Raising a lower bound with many small moment matrices: 4 electrons in 4 orbitals of cyclopropanol with its C2–C4 bond stretched to 2.10 Å

Cyclopropanol (C₃H₆O, SMILES OC1CC1, with its heavy atoms numbered from the left), with its C2–C4 bond stretched from 1.49 to 2.10 Å. Bond lengths in Å: C4–H10 1.07. We keep 4 electrons in 4 atom-centred combinations of RHF/cc-pVDZ orbitals, and freeze the other 28. They are 1 = sp(C4→H10), 2 = s(H10), 3 = p(C2), 4 = p(C4).

Let a_p and b_p remove an up and a down electron from orbital p, and E_pq = a_p†a_q + b_p†b_q. Then H = Σ h_pq E_pq + ½ Σ (pq|rs) (E_pq E_rs − δ_qr E_ps) is defined by these rounded integrals, with h_pq = h_qp and (pq|rs) = (qp|rs) = (rs|pq). Any others are set to zero. That can drop small repulsion integrals, apart from their mean field, which we add to h. With that and the rounding, this H is only a model of the active space. Energies are in millihartree.
h11 = −1839, h22 = −1471, h33 = −1008, h44 = −1574, h12 = −440, h13 = −11, h14 = −2, h23 = −9, h24 = −12, h34 = 106
(11|11) = 817, (11|22) = 507, (11|33) = 275, (11|44) = 571, (22|22) = 801, (22|33) = 216, (22|44) = 365, (33|33) = 585, (33|44) = 288, (44|44) = 542
(12|12) = 15, (13|13) = 3, (14|14) = 61, (24|24) = 6, (34|34) = 7
(11|12) = 5, (11|13) = 7, (11|14) = −2, (11|24) = 2, (11|34) = 17, (22|12) = 25, (22|13) = 4, (22|23) = −6, (22|24) = 9, (22|34) = 4, (33|12) = −2, (33|13) = 6, (33|14) = 20, (33|23) = 2, (33|24) = 5, (33|34) = 18, (44|12) = −9, (44|14) = −5, (44|23) = 3, (44|24) = −2, (44|34) = 9
(13|14) = 5, (14|24) = 4

E₀ is the lowest energy of this finite-basis H for 4 electrons with total spin 0. ⟨H⟩ is linear in the moments γ_pq = ⟨E_pq⟩ and Γ(pq|rs) = ⟨E_pq E_rs⟩ − δ_qr γ_ps, the spin-free one- and two-electron reduced density matrices (RDMs). As H is real, we can take the state to be real, with γ_pq = γ_qp and Γ(pq|rs) = Γ(rs|pq) = Γ(qp|sr). Minimizing ⟨H⟩ over all values of the moments that meet a chosen set of necessary conditions is a semidefinite program, and gives a lower bound (the variational 2-RDM method, or bootstrap).

Our operators are the excitations E_pq, the triplet excitations M_pq = √6 b_p†a_q, the singlet pairs S_pq = b_q a_p + b_p a_q, the triplet pairs T_pq = √6 a_q a_p, the hole pairs S† and T†, and c_p = √2 a_p and c†. The square roots only clear fractions. Averaging a state over all directions of its spin leaves γ and Γ unchanged, so we always do so, for trial states too. Then γ and Γ determine the averages of our operators' products. Normal ordering gives
⟨E_pq†E_rs⟩ = δ_pr γ_qs + Γ(qp|rs)
⟨S_pq†S_rs⟩ = Γ(pr|qs) + Γ(ps|qr)

The N-representability conditions that we impose are:
- Sum rules, two for the number of electrons and one for the total spin: Σ γ_pp = 4, Σ_r Γ(pq|rr) = 3γ_pq and Σ_r Γ(pr|rq) = 0.
- Box bounds: 0 ≤ γ_pp ≤ 2, 0 ≤ Γ(pp|qq) ≤ 4, and any other γ is within ±1 and Γ within ±2.
- ⟨A†A⟩ ≥ 0 for each single operator A above.
- The square O†O has ⟨O†O⟩ ≥ 0 for every real combination O of the operators in a chosen basis, so that their moment matrix ⟨A†B⟩ is positive semidefinite. It has a block for each type of operator, and the constant 1 counts as type E. Complete blocks give the P (S, T), Q (S†, T†) and G (E, M) conditions.

This H is small enough to diagonalize, so we do that first. To make a trial state, we take the main kets of the exact lowest state, and optimize and round their amplitudes. This trial state, which we don't normalize, gives an upper bound. In its kets, pq creates the singlet pair a_p†b_q† + a_q†b_p†, and pp creates a_p†b_p†.
ψ = 50|12 34⟩ + 48|11 34⟩ − 47|12 44⟩ − 42|11 44⟩ − 37|22 44⟩ + 35|22 34⟩ − 23|11 33⟩ − 21|12 33⟩ − 14|22 33⟩ + 3|14 23⟩
Its energy is U ≈ −4622.873, and its correlation energy, counted from the determinant of its most occupied natural orbitals, is 40. The orbitals hold 1.11, 0.89, 0.77 and 1.23 electrons. By the gap we mean U minus the lower bound, and by a gain or loss a rise or fall of the lower bound. We also solve with complete blocks beforehand, and use that bound and E₀ to judge our progress and decide when to stop.

We start with these operators in the basis:
Complete blocks: M, S†, T
The bound is then −4649.99.

Small matrices are cheaper than large ones, so instead of enlarging that basis we now choose small sets of operators of one type, and require each set's own moment matrix to be positive semidefinite. Sets may overlap. A step can start a new set, extend one, or merge two, and its cost is the number of new entries below the diagonal. At each step we look for moves that would rule out the current minimizer, and shortlist them by cheap estimates that use ψ. We try each candidate by solving again, and keep the one that gains most for its cost. Those that we show or work through are picked afterwards: the best of each sort of move, and a random sample of the others. Choices are made before rounding, and ties or very near ties are broken arbitrarily. Gains, losses and computed bounds follow from the rounded gaps, so a very small gain or loss shows as zero. Moments, matrix entries, weights and other diagnostics are each rounded from unrounded values, so they can disagree in the last digits, or show as zero when small. Numbers are computed in floating point unless they are called proved. Proved bounds are rounded outwards, and the windows between them come from the printed numbers, as do percentages. By the minimizer we mean the optimal moments, taken near their analytic centre if they aren't unique.

The dual solution is a certificate: it writes ⟨H⟩ as the bound plus nonnegative terms, such as weighted squares. A term's slack is its value in ψ, so the slacks add up to the gap and show where the bound, or ψ, falls short. In a tight certificate, an operator's square can therefore have a large weight only if the operator nearly annihilates ψ. A certificate's split into squares isn't unique, so squares that we quote in different places can come from different splits.

Step 1. The gap is 27.12. We try 4 candidates, and show 3.
Slack in each block or other part of the certificate, leaving out any that rounds to zero: M 18.2, S† 4.5, T 4.4.
The off-diagonal moments that lower the minimizer's energy most, relative to ψ, are Γ(11|34) = −1.08 (−1.00 in ψ; coefficient 34 in ⟨H⟩, counting every term with this moment), Γ(12|22) = 0.401 (0.423 in ψ; coefficient 50 in ⟨H⟩) and Γ(12|12) = 0.34 (0.41 in ψ; coefficient 15 in ⟨H⟩).
candidate | a violated O | ⟨O†O⟩ | in ψ | cost | gain
start {E11, E12, E33} | E11 − 0.7 E33 − 0.6 E12 | −0.26 | 0.17 | 3 | 13.31
start {E11, E33, E43} | E11 − E33 + 0.5 E43 | −0.24 | 0.42 | 3 | 3.82
start {E12, E22, E44} | E44 − 0.9 E22 − 0.5 E12 | −0.22 | 0.32 | 3 | 4.79
We start {E11, E12, E33}.

Step 2. The gap is 13.81. We try 15 candidates, and show 5.
Terms with most slack, taking at most one from each block: the square of E11 − 0.79 E12 − 0.44 E33 with weight 100 has 6.2; the square of M31 − 0.95 M32 − 0.8 M42 + 0.53 M41 + … with weight 23 has 2.9.
candidate | a violated O | ⟨O†O⟩ | in ψ | cost | gain
add E21 to {E11, E12, E33} | E11 − 0.77 E12 − 0.5 E33 + 0.06 E21 | −0.0034 | 0.068 | 3 | 0.28
add E34 to {E11, E12, E33} | E33 − 0.9 E11 + 0.7 E12 + 0.4 E34 | −0.064 | 0.090 | 3 | 2.52
add E43 to {E11, E12, E33} | E11 − 0.7 E12 − 0.5 E33 + 0.16 E43 | −0.013 | 0.057 | 3 | 1.25
start {S12, S22} | S22 − 0.7 S12 | −0.074 | 0.0030 | 1 | 2.66
start {S33, S34} | S33 + 0.4 S34 | −0.059 | 0.0031 | 1 | 2.58
We start {S12, S22}.

Step 3. The gap is 11.15. We try 18 candidates, and show 6.
Slack by part: E 5.7, M 2.4, S 0.3, S† 2.5, T 0.3.
The minimizer has Γ(33|34) = −0.2882 (−0.283 in ψ; coefficient 36 in ⟨H⟩), Γ(33|33) = 0.1277, Γ(33|44) = 0.641 and Γ(34|43) = 0.641. For O = S33 + 0.45 S34,
⟨O†O⟩ = 2Γ(33|33) + 0.2025[Γ(33|44) + Γ(34|43)] + 1.8Γ(33|34) = 0.2554 + 0.2596 − 0.5188 = −0.0038, against 0.0010 in ψ.
candidate | a violated O | ⟨O†O⟩ | in ψ | cost | gain
add E34 to {E11, E12, E33} | E11 − 0.8 E12 − 0.6 E33 − 0.2 E34 | −0.010 | 0.044 | 3 | 0.84
add E43 to {E11, E12, E33} | E11 − 0.7 E12 − 0.4 E33 + 0.15 E43 | −0.013 | 0.039 | 3 | 1.16
add S11 to {S12, S22} | S22 − 0.42 S11 − 0.31 S12 | −0.00070 | 0.0043 | 2 | 0.04
start {E13, E14, E23} | E23 − 0.6 E14 + 0.4 E13 | −0.010 | 0.018 | 3 | 0.06
start {S11, S12, S33} | S11 − 0.9 S12 + 0.2 S33 | −0.0072 | 0.019 | 3 | 0.04
start {S33, S34} | S33 + 0.45 S34 | −0.0038 | 0.0010 | 1 | 0.11
We add E43 to {E11, E12, E33}.

Step 4. The gap is 9.99. We try 18 candidates, and show 4.
Terms with most slack: the square of E11 − 0.78 E12 − 0.37 E33 + 0.09 E43 with weight 151 has 4.9.
candidate | a violated O | ⟨O†O⟩ | in ψ | cost | gain
add E21 to {E11, E12, E33, E43} | E33 − 0.8 E11 − 0.6 E43 − 0.5 E21 | −0.031 | 0.044 | 4 | 2.67
add S11 to {S12, S22} | S22 − 0.44 S12 − 0.3 S11 | −0.00060 | 0.0030 | 2 | 0.03
start {S11, S12, S44} | S11 − 0.92 S12 + 0.1 S44 | −0.0028 | 0.018 | 3 | 0.01
start {S33, S34} | S33 + 0.45 S34 | −0.0057 | 0.0010 | 1 | 0.14
We add E21 to {E11, E12, E33, E43}.

Step 5. The gap is 7.32. We try 18 candidates, and show 4.
Terms with most slack: the square of E11 − 0.69 E33 − 0.53 E12 + 0.34 E43 + … with weight 102 has 1.8; the square of T24 + 0.66 T13 − 0.52 T14 − 0.18 T23 + … with weight 22 has 1.4; the square of M32 − 0.94 M42 + 0.89 M23 + 0.83 M13 + … with weight 10 has 1.2.
Off the diagonal, the energy is lowered most by Γ(14|14) = −0.022 (0.000 in ψ; coefficient 61 in ⟨H⟩), Γ(14|33) = −0.008 (0.000 in ψ; coefficient 40 in ⟨H⟩) and Γ(12|12) = 0.393 (0.408 in ψ; coefficient 15 in ⟨H⟩).
The minimizer has Γ(22|22) = 0.298 (0.313 in ψ). For A = S22, B = S12 and C = S24,
⟨A†A⟩ = 2Γ(22|22) = 0.59636
⟨A†B⟩ = 2Γ(12|22) = 0.838663, ⟨B†B⟩ = Γ(11|22) + Γ(12|21) = 1.17942
⟨A†C⟩ = 2Γ(22|24) = −0.0077, ⟨B†C⟩ = Γ(12|24) + Γ(14|22) = −0.0007, ⟨C†C⟩ = Γ(22|44) + Γ(24|42) = 0.61
So O = A − 0.71B + 0.01C has ⟨O†O⟩ = −0.000079, against 0.0023 in ψ.
candidate | a violated O | ⟨O†O⟩ | in ψ | cost | gain
add the constant to {E11, E12, E21, E33, E43} | E11 − 0.54 E12 + 0.3 E21 − 0.2 E33 − 0.7 | −0.011 | 0.0058 | 5 | 2.20
add S13 to {S12, S22} | S22 − 0.71 S12 − 0.02 S13 | −0.00013 | 0.0025 | 2 | 0.01
add S24 to {S12, S22} | S22 − 0.71 S12 + 0.01 S24 | −0.000079 | 0.0023 | 2 | 0.00
start {E14, E23, E24} | E14 − 0.6 E23 + 0.4 E24 | −0.011 | 0.015 | 3 | 0.59
We add the constant to {E11, E12, E21, E33, E43}.

Step 6. The gap is 5.12. We try 18 candidates, and show 5.
Terms with most slack: the square of T24 + 0.61 T13 − 0.55 T14 + 0.4 T12 + … with weight 14 has 0.8; the square of S44† + 0.74 S12† + 0.62 S22† − 0.37 S14† + … with weight 55 has 0.7; the square of M44 − 0.48 M34 + 0.39 M43 + 0.36 M33 + … with weight 81 has 0.7.
Off the diagonal, the energy is lowered most by Γ(14|14) = −0.04 (0.00 in ψ; coefficient 61 in ⟨H⟩), Γ(14|41) = −0.731 (−0.706 in ψ; coefficient 61 in ⟨H⟩), Γ(14|33) = −0.007 (0.000 in ψ; coefficient 40 in ⟨H⟩) and Γ(24|24) = −0.04 (0.00 in ψ; coefficient 6 in ⟨H⟩).
The minimizer has Γ(14|41) = −0.731 (−0.706 in ψ; coefficient 61 in ⟨H⟩), Γ(23|32) = −0.391 (−0.362 in ψ; coefficient 0 in ⟨H⟩), γ33 = 0.774, γ34 = −0.894, γ44 = 1.226, Γ(14|32) = 0.438, Γ(14|42) = −0.594, Γ(23|42) = 0.414 and Γ(24|42) = −0.50. For O = E14 − 0.6 E23 + 0.4 E24,
⟨O†O⟩ = [γ44 + Γ(14|41)] + 0.36[γ33 + Γ(23|32)] + 0.16[γ44 + Γ(24|42)] − 1.2Γ(14|32) + 0.8Γ(14|42) − 0.48[γ34 + Γ(23|42)] = 0.495 + 0.138 + 0.116 − 0.526 − 0.475 + 0.230 = −0.022, against 0.015 in ψ.
candidate | a violated O | ⟨O†O⟩ | in ψ | cost | gain
add E44 to {1, E11, E12, E21, E33, E43} | E33 + E44 − 2 | −0.0039 | 0 | 6 | 0.85
add S11 to {S12, S22} | S22 − 0.59 S12 − 0.14 S11 | −0.00019 | 0.0022 | 2 | 0.00
add S44 to {S12, S22} | S22 − 0.7 S12 + 0.1 S44 | −0.013 | 0.015 | 2 | 0.81
start {E14, E23, E24} | E14 − 0.6 E23 + 0.4 E24 | −0.022 | 0.015 | 3 | 0.84
start {S33, S44} | S33 − 0.46 S44 | −0.0064 | 0.0037 | 1 | 0.18
We add S44 to {S12, S22}.

Step 7. The gap is 4.31. We try 18 candidates, and show 6.
The minimizer has Γ(22|22) = 0.305 (0.313 in ψ) and Γ(11|11) = 0.531 (0.538 in ψ). For A = E11, B = E22 and C = 1,
⟨A†A⟩ = γ11 + Γ(11|11) = 1.6418
⟨A†B⟩ = Γ(11|22) = 0.5810, ⟨B†B⟩ = γ22 + Γ(22|22) = 1.1940
⟨A†C⟩ = γ11 = 1.11110, ⟨B†C⟩ = γ22 = 0.88893, ⟨C†C⟩ = 1
So O = A + B − 2C has ⟨O†O⟩ = −0.0023, against 0 in ψ.
candidate | a violated O | ⟨O†O⟩ | in ψ | cost | gain
add E22 to {1, E11, E12, E21, E33, E43} | E22 + 0.47 E12 − 0.36 E21 + 0.13 E33 − 1.1 | −0.0026 | 0.0011 | 6 | 0.42
add S13 to {S12, S22, S44} | S22 − 0.72 S12 + 0.05 S44 − 0.03 S13 | −0.00028 | 0.0051 | 3 | 0.02
add S14 to {S12, S22, S44} | S22 − 0.72 S12 + 0.05 S44 + 0.02 S14 | −0.00029 | 0.0050 | 3 | 0.02
add S23 to {S12, S22, S44} | S22 − 0.72 S12 − 0.05 S23 + 0.05 S44 | −0.00052 | 0.0054 | 3 | 0.02
add S34 to {S12, S22, S44} | S22 + 0.9 S44 + 0.8 S34 − 0.7 S12 | −0.094 | 0.011 | 3 | 0.19
start {E14, E23, E24} | E14 − 0.7 E23 + 0.4 E24 | −0.018 | 0.019 | 3 | 0.66
We start {E14, E23, E24}.

Step 8. The gap is 3.65. We try 18 candidates, and show 5.
Slack by part: E 1.19, M 0.97, S 0.41, S† 0.85, T 0.23.
Terms with most slack: the square of E14 − 0.57 E23 + 0.44 E24 with weight 50 has 0.7; the square of E11 − 0.46 E12 + 0.36 E21 − 0.78 + … with weight 316 has 0.5; the square of S12† + 0.89 S22† + 0.2 S11† + 0.13 S33† + … with weight 110 has 0.5.
The minimizer has Γ(33|34) = −0.2874 (−0.283 in ψ; coefficient 36 in ⟨H⟩), Γ(33|33) = 0.1262, Γ(33|44) = 0.645 and Γ(34|43) = 0.645. For O = S33 + 0.44 S34,
⟨O†O⟩ = 2Γ(33|33) + 0.1936[Γ(33|44) + Γ(34|43)] + 1.76Γ(33|34) = 0.2524 + 0.2497 − 0.5058 = −0.0037, against 0.00089 in ψ.
candidate | a violated O | ⟨O†O⟩ | in ψ | cost | gain
add E24 to {1, E11, E12, E21, E33, E43} | (no short one found with round coefficients and a sizeable violation) | – | – | 6 | 0.02
add E13 to {E14, E23, E24} | E14 − E23 − 0.4 E13 + 0.4 E24 | −0.0021 | 0.020 | 3 | 0.03
add S34 to {S12, S22, S44} | S22 + 0.9 S44 + 0.8 S34 − 0.7 S12 | −0.078 | 0.011 | 3 | 0.19
start {S33, S34} | S33 + 0.44 S34 | −0.0037 | 0.00089 | 1 | 0.06
start {S33, S44} | S33 − 0.47 S44 | −0.0023 | 0.0038 | 1 | 0.03
We add S34 to {S12, S22, S44}.

Step 9. The gap is 3.46. We try 18 candidates, and show 7.
candidate | a violated O | ⟨O†O⟩ | in ψ | cost | gain
add E22 to {1, E11, E12, E21, E33, E43} | E22 + 0.46 E12 − 0.38 E21 + 0.1 E33 − 1.06 | −0.0022 | 0.00057 | 6 | 0.43
add E32 to {E14, E23, E24} | E14 − 0.56 E23 + 0.45 E24 + 0.03 E32 | −0.00039 | 0.014 | 3 | 0.02
add S13 to {S12, S22, S34, S44} | S22 − 0.73 S12 + 0.03 S44 − 0.02 S13 | −0.00027 | 0.0027 | 4 | 0.02
add S14 to {S12, S22, S34, S44} | S22 − 0.73 S12 − 0.03 S34 + 0.02 S14 | −0.00027 | 0.0029 | 4 | 0.02
add S23 to {S12, S22, S34, S44} | S22 − 0.73 S12 − 0.04 S23 + 0.03 S44 | −0.00045 | 0.0030 | 4 | 0.02
start {S11, S33, S34} | S33 + 0.44 S34 + 0.04 S11 | −0.0059 | 0.0026 | 3 | 0.15
start {S33, S34} | S33 + 0.44 S34 | −0.0043 | 0.00089 | 1 | 0.07
We start {S33, S34}.

Step 10. The gap is 3.39. We try 18 candidates, and show 5.
Off the diagonal, the energy is lowered most by Γ(14|14) = −0.017 (0.000 in ψ; coefficient 61 in ⟨H⟩), Γ(14|33) = −0.011 (0.000 in ψ; coefficient 40 in ⟨H⟩), γ34 = −0.8982 (−0.8967 in ψ; coefficient 212 in ⟨H⟩) and Γ(14|41) = −0.7094 (−0.7063 in ψ; coefficient 61 in ⟨H⟩).
candidate | a violated O | ⟨O†O⟩ | in ψ | cost | gain
merge {S12, S22, S34, S44} and {S33, S34} | S33 − 0.8 S22 + 0.6 S12 + 0.5 S34 | −0.012 | 0.0063 | 3 | 0.06
add E22 to {1, E11, E12, E21, E33, E43} | E22 + 0.46 E12 − 0.38 E21 + 0.1 E33 − 1.06 | −0.0023 | 0.00057 | 6 | 0.37
add E31 to {E14, E23, E24} | E14 − 0.55 E23 + 0.45 E24 + 0.02 E31 | −0.00030 | 0.013 | 3 | 0.02
add S11 to {S12, S22, S34, S44} | S44 + 0.9 S34 + 0.85 S11 − 0.8 S12 | −0.021 | 0.011 | 4 | 0.10
add S23 to {S12, S22, S34, S44} | S22 − 0.73 S12 − 0.03 S23 − 0.03 S34 | −0.00019 | 0.0029 | 4 | 0.01
We add E22 to {1, E11, E12, E21, E33, E43}.

Step 11. The gap is 3.02. We try 18 candidates, and show 7.
candidate | a violated O | ⟨O†O⟩ | in ψ | cost | gain
merge {S12, S22, S34, S44} and {S33, S34} | S33 − 0.6 S22 + 0.5 S12 + 0.47 S34 | −0.0060 | 0.0062 | 3 | 0.07
add S11 to {S12, S22, S34, S44} | S11 + S44 − 0.9 S12 + 0.9 S34 | −0.028 | 0.017 | 4 | 0.24
add S12 to {S33, S34} | S33 + 0.45 S34 + 0.04 S12 | −0.0021 | 0.0028 | 2 | 0.05
add S14 to {S33, S34} | S33 + 0.44 S34 − 0.02 S14 | −0.00025 | 0.0011 | 2 | 0.00
add S24 to {S33, S34} | S33 + 0.44 S34 − 0.02 S24 | −0.00027 | 0.0011 | 2 | 0.00
add S44 to {S33, S34} | S33 + 0.25 S34 − 0.2 S44 | −0.00015 | 0.0019 | 2 | 0.00
start {E13, E14, E23} | E23 + 0.6 E13 − 0.4 E14 | −0.00083 | 0.010 | 3 | 0.00
We add S11 to {S12, S22, S34, S44}.

Step 12. The gap is 2.777. We try 18 candidates, and show 5.
The minimizer has Γ(23|32) = −0.375 (−0.362 in ψ; coefficient 0 in ⟨H⟩) and Γ(13|32) = −0.383 (−0.379 in ψ; coefficient 0 in ⟨H⟩). For A = E23, B = E13 and C = E14,
⟨A†A⟩ = γ33 + Γ(23|32) = 0.3996
⟨A†B⟩ = Γ(13|32) = −0.3831, ⟨B†B⟩ = γ33 + Γ(13|31) = 0.3759
⟨A†C⟩ = Γ(14|32) = 0.4419, ⟨B†C⟩ = γ34 + Γ(13|41) = −0.4060, ⟨C†C⟩ = γ44 + Γ(14|41) = 0.511
So O = A + 0.6B − 0.4C has ⟨O†O⟩ = −0.0017, against 0.010 in ψ.
candidate | a violated O | ⟨O†O⟩ | in ψ | cost | gain
merge {S33, S34} and {S11, S12, S22, S34, S44} | S33 + 0.8 S12 − 0.5 S22 − 0.5 S44 − 0.48 S11 | −0.015 | 0.0071 | 4 | 0.019
add E13 to {E14, E23, E24} | E23 − 0.8 E14 + 0.5 E13 − 0.3 E24 | −0.0045 | 0.016 | 3 | 0.053
add E34 to {1, E11, E12, E21, E22, E33, E43} | E33 − 0.53 E11 − 0.47 E43 − 0.46 E22 + 0.22 E34 | −0.0013 | 0.00040 | 7 | 0.079
add S33 to {S11, S12, S22, S34, S44} | S33 − 0.8 S22 + 0.6 S12 + 0.5 S34 | −0.013 | 0.0063 | 5 | 0.019
start {E32, E41, E42} | E41 − 0.6 E42 − 0.4 E32 | −0.0015 | 0.010 | 3 | 0.003
We add E13 to {E14, E23, E24}.

Step 13. The gap is 2.724. We try 18 candidates, and show 4.
Slack by part: E 0.80, M 0.87, S 0.31, S† 0.66, T 0.08.
Terms with most slack: the square of E14 − 0.67 E23 + 0.47 E24 − 0.15 E13 with weight 45 has 0.6; the square of M44 + 0.68 M43 − 0.42 M34 + 0.3 M33 + … with weight 98 has 0.5; the square of S12† + 0.68 S11† + 0.53 S22† − 0.11 S14† + … with weight 79 has 0.33.
candidate | a violated O | ⟨O†O⟩ | in ψ | cost | gain
merge {S33, S34} and {S11, S12, S22, S34, S44} | S33 + 0.8 S12 − 0.5 S11 − 0.5 S22 − 0.5 S44 | −0.022 | 0.0090 | 4 | 0.018
add E34 to {1, E11, E12, E21, E22, E33, E43} | E33 − 0.94 E11 + 0.41 E12 − 0.4 E43 − 0.3 E21 + 0.22 E34 | −0.0054 | 0.0023 | 7 | 0.103
add E42 to {1, E11, E12, E21, E22, E33, E43} | (no short one found with round coefficients and a sizeable violation) | – | – | 7 | 0.007
add S12 to {S33, S34} | S33 + 0.45 S34 + 0.05 S12 | −0.0016 | 0.0039 | 2 | 0.015
We add E34 to {1, E11, E12, E21, E22, E33, E43}.

Steps 14 to 16, showing only what we keep:
step | gap | choice | cost | gain
14 | 2.621 | add E41 to {E13, E14, E23, E24} | 4 | 0.020
15 | 2.601 | add E32 to {E13, E14, E23, E24, E41} | 5 | 0.358
16 | 2.243 | merge {S33, S34} and {S11, S12, S22, S34, S44} | 4 | 0.079

We stop here, because the gap meets our target of 2.217. We did try 16 more candidates, which would have gained up to 0.203, but we leave them out. We end with 3 sets and 58 entries, for which the bound is −4625.037 and the gap is 2.164:
set | loss if removed
1, E11, E12, E21, E22, E33, E34, E43 | 24.96
E13, E14, E23, E24, E32, E41 | 1.33
S11, S12, S22, S33, S34, S44 | 1.03
Merging all the sets of each type would take 106 entries and leave a gap of 1.961.

Completing every block, which gives all of P, Q and G, would leave a gap of 1.722. Adding the T1 and T2 conditions as well, ⟨O†O + OO†⟩ ≥ 0 for every cubic O, would leave 0.369.

The sum-of-squares certificate for the conditions that we chose, rounded to rational numbers and verified in exact arithmetic, proves E₀ ≥ −4625.038. These are some of its main squares:
weight | operator | slack
329 | E22 + 0.49 E12 − 0.37 E21 − 0.89 + … | 0.05
149 | E11 − 0.67 E33 − 0.46 E12 + 0.35 E21 + … | 0.06
72 | M22 + 0.68 M12 + 0.64 M33 + 0.6 M44 + … | 0.07
58 | M43 + 0.51 M44 − 0.25 M34 − 0.2 M12 + … | 0.12
37 | S12† + 0.67 S11† + 0.54 S22† + 0.32 S44† + … | 0.10
16 | M44 − 0.79 M34 + 0.71 M12 + 0.56 M21 + … | 0.13
The operator E22 − 0.9 E21 takes an electron from the antibonding combination of s(H10) and sp(C4→H10), φ2 − 0.9φ1 (where φ_p is orbital p), which holds only 0.016 electrons. So its square averages to only 0.043 in ψ, against 1.2 for E22 alone.
The operator E11 − 1.1 E12 takes an electron from the antibonding combination of sp(C4→H10) and s(H10), φ1 − 1.1φ2, which holds only 0.016 electrons. So its square averages to only 0.046 in ψ, against 1.7 for E11 alone.
The operator M22 + 1.1 M12 puts an electron into the bonding combination of s(H10) and sp(C4→H10), φ2 + 1.1φ1, which already holds 1.98 electrons. So its square averages to only 0.069 in ψ, against 1.7 for M22 alone.

With the trial state, we have proved −4625.038 ≤ E₀ ≤ −4622.873, a window of 2.165, or 5.4% of ψ's correlation energy. Our earlier diagonalization gave E₀ ≈ −4623.237, so the lower bound is off by 1.801 and the upper by 0.364.